Diffusion coefficient of an exclusion process with neighbour-dependent hopping

Each site of an infinite chain is empty (0) or holds a particle (1). Strings of adjacent sites change at these rates:
0100 ⇌ 0010: 2 both ways
1100 ⇌ 1010: 1 both ways
1101 ⇌ 1011: 1 both ways
In equilibrium the sites are independent, and 0, 1 have probabilities 2/3, 1/3. Particles are conserved, so there is no gap: if nothing else is conserved, hydrodynamics predicts that a wave of small wave number k relaxes at the rate Dk². Bound the Green–Kubo coefficient D.

Bounds are rounded outwards (lower ones down, upper ones up). Percentages come from the printed bounds, and the one after “at least” is rounded down.

The density is 1/3, and the particle number's variance per site is χ = 2/9. By the Varadhan–Spohn formula, Dχ is the infimum of ΣPc(d + δG)². The sum is over the forward moves, of probability P, rate c and particle displacement d, and δG is the change in any weighted count G of local patterns. G = 0 gives Dχ ≤ (8/81)(2) + (4/81) + (2/81) = 22/81, so D ≤ 11/9.

Upper bounds. Let N count a pattern, with * for any site. Scaling one count optimally removes b²/A, where b = ΣPc·d·δG and A = ΣPc·δG². For G = N(11), the flux Pc splits by (d, δG) as (1, −1): 4/81, (1, 0): 2/9. The best distinct gains from a pattern of up to 4 sites that contains no 0, alone or less its mirror image:
G | b | A | D ≤
N(11) | −4/81 | 4/81 | 1.000
N(1*1) | 4/81 | 124/729 | 1.158
N(111) | −4/243 | 20/729 | 1.178
N(1*11) | 16/729 | 40/729 | 1.183
N(11*1) | −16/729 | 104/2187 | 1.177
N(1*11) − N(11*1) | 32/729 | 704/6561 | 1.142
Together, N(11) and N(1*11) − N(11*1) have A = [[324,144], [144,704]]/6561 and b = (−4/81, 32/729). The weights −A⁻¹b = (13/10, −27/40) remove b·A⁻¹b, and give D ≤ 0.8000.

Lower bounds. Take other reversible rates a, of either sign, on the same moves, such that forward minus backward rates in a window equal h(window less its last site) − h(window less its first). Then ΣPa·δG = 0 for every G, and Cauchy–Schwarz gives Dχ ≥ (ΣPad)²/Σ(Pa²/c).
With each rule padded to 4 sites, take a = 1 for 0100→0010, −1 for 1101→1011, and otherwise 0. Then h = [*1*] − [*11] + [1*1] − [11*], where brackets test a pattern. So Dχ ≥ (2/27)²/(2/27), and D ≥ 1/3.

Optimizing over all patterns, or all such rates, within a window:
sites | independent choices of a | D ≥ | D ≤ | seconds
2 | – | – | 1.000 | <0.01
3 | – | – | 1.000 | <0.01
4 | 1 | 0.3333 | 0.7890 | <0.01
5 | – | – | 0.7369 | 0.01
6 | 1 | 0.3333 | 0.6803 | 0.03
7 | – | – | 0.6543 | 0.1
8 | 3 | 0.3748 | 0.6297 | 0.5
10 | 11 | 0.3995 | – | 1

So 0.3995 ≤ D ≤ 0.6297, a width of 37% of the upper bound. The uncorrelated estimate G = 0 is too high by at least 94%. With the same rates at other densities (a on 8 sites, G on 7):
density | bound from G = 0 | D ≥ | D ≤
1/19 | 1.848 | 1.779 | 1.784
1/7 | 1.613 | 1.351 | 1.395
3/5 | 0.9200 | 0.1009 | 0.3143
9/11 | 0.8843 | 0.6040 | 0.6266